Is there a gap in a weighted Motzkin chain?

Each site of an infinite chain has the states |0⟩, |u⟩, |d⟩, and H = Σhᵢ, where hᵢ acts on 2 consecutive sites as P₁ + P₂ + P₃, with orthogonal projectors on
P₁: |0u⟩ − 2|u0⟩
P₂: 2|d0⟩ − |0d⟩
P₃: |00⟩ − 2|ud⟩
Bound Δ, the infimum of the positive spectrum over all finite defects and domain walls between zero-energy states.

All bounds are rounded outwards (lower ones down, upper ones up). The percentage width comes from the printed bounds, as does the percentage after “at least”, which is rounded down.

The moves conserve the count N(u) − N(d). Up to period 3, the repeating patterns on which no term acts are u and d.

Upper bounds. H maps a finite defect in such patterns only to other shapes and positions of it, and any positive level among these is at least Δ (z is the Bloch phase per step, tried at ±1). A search of hundreds of defects for low levels gave this example:
- …uuu 0 uuu… only hops, in steps of 1. On it 5H = 5 − 2z − 2z⁻¹. At z = 1 this is 1/5.

On 3 sites, h₁+h₂ splits the strings on which it acts into connected classes:
000 0ud u0d ud0: [[2,−2,0,−2], [−2,5,−2,0], [0,−2,5,−2], [−2,0,−2,8]]/5, characteristic polynomial 625x⁴ − 2500x³ + 3125x² − 1250x + 36, eigenvalues 0.0312, 0.752, 1.25, 1.97
00u 0u0 u00 uud udu (and 1 more with this spectrum): [[2,−2,0,0,−2], [−2,5,−2,0,0], [0,−2,5,−2,0], [0,0,−2,4,0], [−2,0,0,0,4]]/5, characteristic polynomial x(625x⁴ − 2500x³ + 3525x² − 2050x + 404), eigenvalues 0, 0.416, 0.863, 1.14, 1.58
0uu u0u uu0 (and 2 more with this spectrum): [[1,−2,0], [−2,5,−2], [0,−2,4]]/5, eigenvalues 0, 3/5, 7/5

Lower bounds. Let εₘ be the least nonzero level of m consecutive terms with open ends. Terms more than 1 apart commute, so their products are ≥ 0, and ‖h‖ ≤ 1. Squaring the block and adding its translates, as Knabe did, then gives Δ ≥ (mεₘ − 1)/(m − 1), which no length below makes positive. More flexibly, a semidefinite program makes Σᵢⱼhᵢhⱼ/(m − |i − j|) − γΣhᵢ/m + Y⊗1 − 1⊗Y ≥ 0 on the block, where Y acts on the excited states of m − 1 terms, within each class of strings that they connect. Over all translates Y cancels and only distant products are missing, so H² ≥ γH and Δ ≥ γ.
m | largest matrix | εₘ ≥ | in the class of | unknowns in Y | γ | seconds
2 | 5 | 0.0311 | 000 | 3 | fails (≈ −0.51) | 0.01
3 | 12 | 0.0262 | 000u | 39 | 0.163 | 0.04
4 | 30 | 0.0250 | 000uu | 333 | 0.199999 | 0.1
5 | 76 | 0.0246 | 000uuu | – | not run | 0.03
6 | 196 | 0.0245 | 000uuuu | – | not run | 0.1

What mattered at m = 4. Each version of that inequality is limited by a worst block state (uncertified), whose products at distance 0, 1, … add up to about the best γ, in units of its energy. With Y = 0 it has 45, 51, 4, <1% of its energy on successive terms (averaged over degenerate states), whereas Y forces equal shares.
version | % of its energy in the leading parts of h | products by distance | γ
Y = 0 | P₂: 47, P₃: 37, P₁: 16 | 1.000, −1.326, 0.046, 0.002 | none
no products beyond distance 1 | P₂: 62, P₁: 23, P₃: 15 | 1.000, −0.883 | 0.117
full | P₁: 51, P₂: 49 | 1.000, −0.800, ≈0, ≈0 | 0.199999

So 0.199999 ≤ Δ ≤ 1/5, a width of under 0.001% of the upper bound. The level ε₆ ≤ 0.0246, with 44, 51, 4, 1, <1, ≈0% of its energy on successive terms (averaged over its degenerate states), lies at least 87% below Δ: the ends put it inside the bulk gap.